Ising model on the honeycomb lattice, with J₁, J₂, Y and h

The infinite honeycomb lattice consists of the integer points (x, y) with x − y not divisible by 3, with metric R² = x² + xy + y². Each site has a spin σ = ±1, and H = Σ J σᵢσⱼ + Σ Y σᵢσⱼσₖσₗ − Σ h σᵢ, counting each pair once, with couplings labelled by symmetry class. Y acts on every image of the centred triangle (1,−1), (1,0), (2,0), (0,1) (1 per site).

class | R² | example | pairs per site
1 | 1 | (1,0) to (0,1) | 3/2
2 | 3 | (2,0) to (0,1) | 3

Bound the ground-state energy per site, E₀, for (J₁, J₂, Y, h) = (3, 1, −1, 1), (−4, 1, 1, 1), (3, 1, 1, 5), (20, 7, 4, 21) and (5, 1, −1, 7).

With spatial averages M = ⟨σ⟩, C = ⟨σᵢσⱼ⟩ and U = ⟨σᵢσⱼσₖσₗ⟩, the energy per site is E = (3/2)J₁C₁ + 3J₂C₂ + YU − hM. An inequality that holds in every state of a small cluster can be averaged over all the cluster's symmetry images. That makes it a linear constraint on these moments in any configuration, periodic or not. Below, a, b, c, … are the values on a cluster's sites, in order, and brackets give the classes of their pairs. Each step adds a constraint that the last optimum violates, and minimizes E again. The steps were picked from a wider search, with the final certificate known.

For (3, 1, −1, 1), E = −M + (9/2)C₁ + 3C₂ − U. Term by term, E ≥ −19/2 at the moments (M, C₁, C₂, U) = (1, −1, −1, 1).
On the pair a (2,0), b (0,1) [in class 2], L₁ = ⟨(1−a)(1−b)⟩ = 1 − 2M + C₂ ≥ 0. It was −2 at the last optimum; now linear programming gives E ≥ −17/2 at (0, −1, −1, 1).
On the triangle a (1,0), b (2,0), c (0,1) [ab, ac in class 1; bc in 2], ⟨(a+b+c)²⟩ = 3 + 4C₁ + 2C₂ ≥ 1, as the sum is odd, so L₂ = 1 + 2C₁ + C₂ ≥ 0. It was −2; now E ≥ −4 at (0, 0, −1, 1).
On (2,0), (0,1), (1,2) [all pairs in class 2], (a+b+c)² ≥ 1 gives L₃ = 1 + 3C₂ ≥ 0. It was −2; now E ≥ −23/6 at (1/3, −1/3, −1/3, 1).
On the centred triangle a (1,−1), b (1,0), c (2,0), d (0,1) [ab, bc, bd in 1; ac, ad, cd in 2], ⟨(a+b+c+d−1)²⟩ = 5 − 8M + 6C₁ + 6C₂ ≥ 1, so L₄ = 2 − 4M + 3C₁ + 3C₂ ≥ 0. It was −4/3; now E ≥ −7/2 at (0, −1/3, −1/3, 1).
The certificate is E + 7/2 = (15/8)L₂ + (1/8)L₃ + (1/4)L₄ + (1 − U), in which no term is negative. From above, a search of periodic cells suggests σ = −1 only where x + y ≡ 0 mod 2 (4-site cell). Per cell 4 of 6 and 8 of 12 pairs are antiparallel, which matches the optimum, so E₀ = −7/2.
Relative to the ordering energy (a uniformly random configuration’s energy minus this one’s), 7/2, the gap went 171%, 143%, 14%, 9.5%, 0, and dropping one constraint reopens it to 71% (L₂), 7.1% (L₃) or 9.5% (L₄). For general couplings the multipliers are (6J₁ − 3h)/8 on L₂, (8J₂ − 2J₁ − h)/8 on L₃, h/4 on L₄ and −Y on (1 − U). Varying h alone, the proof holds for 0 ≤ h ≤ 2.

For (−4, 1, 1, 1), E = −M − 6C₁ + 3C₂ + U. With L₁ to L₄, E ≥ −25/3 at (1/3, 1, −1/3, −1).
On the sites of L₂, (b+c−a)² ≥ 1 gives L₅ = 1 − 2C₁ + C₂ ≥ 0. It was −4/3; now E ≥ −5 at (1, 1, 1, −1).
On the centred triangle a (1,−1), b (1,0), c (2,0), d (0,1), add these lines, whose means follow the arrows:
  −(ab + bc + bd) → −3C₁
  −(ac + ad + cd) → −3C₂
  3abcd → 3U
Over 2⁴ states the least sum is −3, so L₆ = 1 − C₁ − C₂ + U ≥ 0. It was −2; now E ≥ −13/3 at (1/3, 1/3, −1/3, −1).
On the sites of L₄, ⟨(a−b+c+d−1)²⟩ = 5 − 4M − 6C₁ + 6C₂ ≥ 1, so L₇ = 2 − 2M − 3C₁ + 3C₂ ≥ 0. It was −2/3; now E ≥ −4 at (0, 1/3, −1/3, −1).
The certificate is E + 4 = 2L₅ + (1/2)L₆ + (1/2)L₇ + (1/2)(1 + U). Take σ = −1 only where x − y ≡ 1, 2 mod 6 (4-site cell). Per cell 2 of 6 and 8 of 12 pairs are antiparallel, which matches the optimum, so E₀ = −4.
Relative to the ordering energy, 4, the gap went 108%, 25%, 8.3%, 0, and dropping one constraint reopens it to 58% (L₅), 25% (L₆) or 8.3% (L₇). As C₁ = 1/3 − (1/3)L₅ − (1/3)L₆ + (1/3)(1 + U), any configuration within ε of E₀ has 1/3 − (2/3)ε ≤ C₁ ≤ 1/3 + (2/3)ε.

For (3, 1, 1, 5), E = −5M + (9/2)C₁ + 3C₂ + U. With L₁ to L₇, E ≥ −5 at (1/2, −1, 1, −1).
On (1,0), (0,1) [in class 1], L₈ = ⟨(1−a)(1−b)⟩ = 1 − 2M + C₁ ≥ 0. It was −1; now E ≥ −41/10 at (1/5, −3/5, 1/5, −1).
On the centred triangle a (1,−1), b (1,0), c (2,0), d (0,1) [ab, bc, bd in 1; ac, ad, cd in 2; abcd in U], ⟨(1−a)(1−b)(1−c)(1−d) + (1+a)(1+b)(1+c)(1+d)⟩ = 2 + 6C₁ + 6C₂ + 2U, so L₉ = 1 + 3C₁ + 3C₂ + U ≥ 0. It was −6/5; now E ≥ −7/2 at (1/2, 0, 0, −1).
The certificate is E + 7/2 = (1/2)L₁ + 2L₈ + (5/6)L₉ + (1/6)(1 + U). Take σ = −1 only at (0,1), (2,1), with periods (2,2), (−2,4) (8-site 2×2 cell). Per cell 6 of 12 and 12 of 24 pairs are antiparallel, which matches the optimum, so E₀ = −7/2.
Relative to the ordering energy, 7/2, the gap went 43%, 17%, 0, and dropping one constraint reopens it to 43% (L₈) or 17% (L₉). Dropping just L₁ costs nothing. The simpler choice of σ = −1 only where x − y ≡ 2 mod 3 (2-site cell) has moments (0, −1, 1, −1), so the certificate's nonzero term is L₁ = 2, and it lies (1/2)·2 = 1 above the lower bound.

For (20, 7, 4, 21), E = −21M + 30C₁ + 21C₂ + 4U. With L₁ to L₉, E ≥ −86/5 at (1/5, −3/5, 1/5, 1/5).
On a (−1,0), b (1,0), c (2,0), d (−1,1), e (0,1), f (2,1), g (−2,2), k (0,2), l (1,2), add:
  −2(c + l) − 4(a + b + g + k) − 6(d + e) → −32M
  8de + 4(cf + fl) + 3(ad + be + dg + ek) + 2(bc + kl) → 32C₁
  3(ae + bd + dk + eg) + 2cl + ag + bk − 2(ce + el) → 12C₂
  2(ab + gk) − 4ef → 0, in a further class 3, with R² = 4
  2(ak + bg) − 2(cd + dl) → 0, in a further class 4, with R² = 7
  2(ac + gl) − 4df → 0, in a further class 5, with R² = 9
  −(adeg + bdek) → −2U
Over 2⁹ states the least sum is −22, so L₁₀ = 11 − 16M + 16C₁ + 6C₂ − U ≥ 0. It was −4/5; now E ≥ −67/4 at (1/4, −1/2, 1/6, 0).
The certificate is E + 67/4 = (21/16)L₄ + (27/8)L₈ + (73/16)L₉ + (9/16)L₁₀. Take σ = −1 only where 2x − 5y ≡ 1, 2, 5, 13, 16, 17 mod 24 (16-site cell). Per cell 18 of 24 and 20 of 48 pairs are antiparallel, which matches the optimum, so E₀ = −67/4.
Relative to the ordering energy, 67/4, the gap went 2.7%, 0, and dropping one constraint reopens it to 6.3% (L₄), 8.1% (L₈), 31% (L₉) or 2.7% (L₁₀). For general couplings the multipliers are (22J₂ + 3h − 9J₁ − 4Y)/16 on L₄, (20Y + 5h − 3J₁ − 14J₂)/8 on L₈, (3J₁ − 2J₂ + 12Y − h)/16 on L₉ and (3J₁ − 2J₂ − 4Y − h)/16 on L₁₀. Varying h alone, the proof holds for 78/5 ≤ h ≤ 30. Above 30 the structure is beaten by σ = −1 only at (0,1), (2,1), with periods (2,2), (−2,4) (8-site 2×2 cell), with moments (1/2, 0, 0, −1).

For (5, 1, −1, 7), E = −7M + (15/2)C₁ + 3C₂ − U. With L₁ to L₁₀, E ≥ −45/8 at (1/8, −1/2, 0, 1).
On the sites of L₆, add:
  −2(a + b + c + d) → −8M
  ab + bc + bd → 3C₁
  ac + ad + cd → 3C₂
  −abcd → −U
Over 2⁴ states the least sum is −3, so L₁₁ = 3 − 8M + 3C₁ + 3C₂ − U ≥ 0. It was −1/2; now E ≥ −28/5 at (1/10, −3/5, 1/5, 1).
On a (2,−2), b (3,−2), c (0,−1), d (1,−1), e (3,−1), f (−1,0), g (1,0), k (2,0), l (−1,1), m (0,1), o (2,1), p (0,2), r (1,2), add:
  −2(b + f + r) − 5(a + c + e + l + o + p) − 8(d + k + m) − 12g → −72M
  5(ab + ad + be + cd + cf + dg + ek + fl + gk + gm + ko + lm + mp + or + pr) → 75C₁
  2(ac + ae + cl + eo + lp + op) + ag + bd + bk + cg + df + dk + dm + eg + fm + gl + go + gp + km + kr + mr → 27C₂
  am + ck + do + dp + em + kl − (af + bc + bo + er + fp + lr) → 0, in class 4
  2(ap + co + el) − 2(bf + br + fr) → 0, in a further class 6, with R² = 12
  −2(acdg + egko + glmp) − 3dgkm → −9U
Over 2¹³ states the least sum is −51, so L₁₂ = 17 − 24M + 25C₁ + 9C₂ − 3U ≥ 0. It was −8/5; now E ≥ −83/16 at (1/16, −1/2, 0, 1).
On a cluster of 13 sites, optimized weights (not listed), checked on all 2¹³ states, give L₁₃ = 37 − 44M + 57C₁ + 21C₂ − 7U ≥ 0. It was −5/4; now E ≥ −61/12 at (1/6, −1/2, 1/18, 1/3).
The certificate is E + 61/12 = (13/96)L₁₁ + (3/32)L₁₂ + (1/12)L₁₃. Take σ = −1 only at (0,−1), (2,0), (4,0), (−1,1), (0,1), (5,1), (1,2), (0,4), with periods (3,3), (−3,6) (18-site 3×3 cell). Per cell 20 of 27 and 28 of 54 pairs are antiparallel, and the moments are (1/9, −13/27, −1/27, 5/9), so −61/12 ≤ E₀ ≤ −91/18. The gap, (3/32)·(8/27) = 1/36, comes from L₁₂ = 8/27. The search did not close it.
Relative to the ordering energy, 91/18, the gap went 11%, 11%, 2.6%, 0.55%, and dropping one constraint widens it to 2.5% (L₁₁), 1.3% (L₁₂) or 2.6% (L₁₃). The simpler choice of σ = −1 only where 2x − 5y ≡ 1, 2, 5, 13, 16, 17 mod 24 (16-site cell) has moments (1/4, −1/2, 1/6, 0), so the certificate's nonzero term is L₁₃ = 1, and it lies (1/12)·1 = 1/12 above the lower bound.

The searches whose results were kept took 1 s.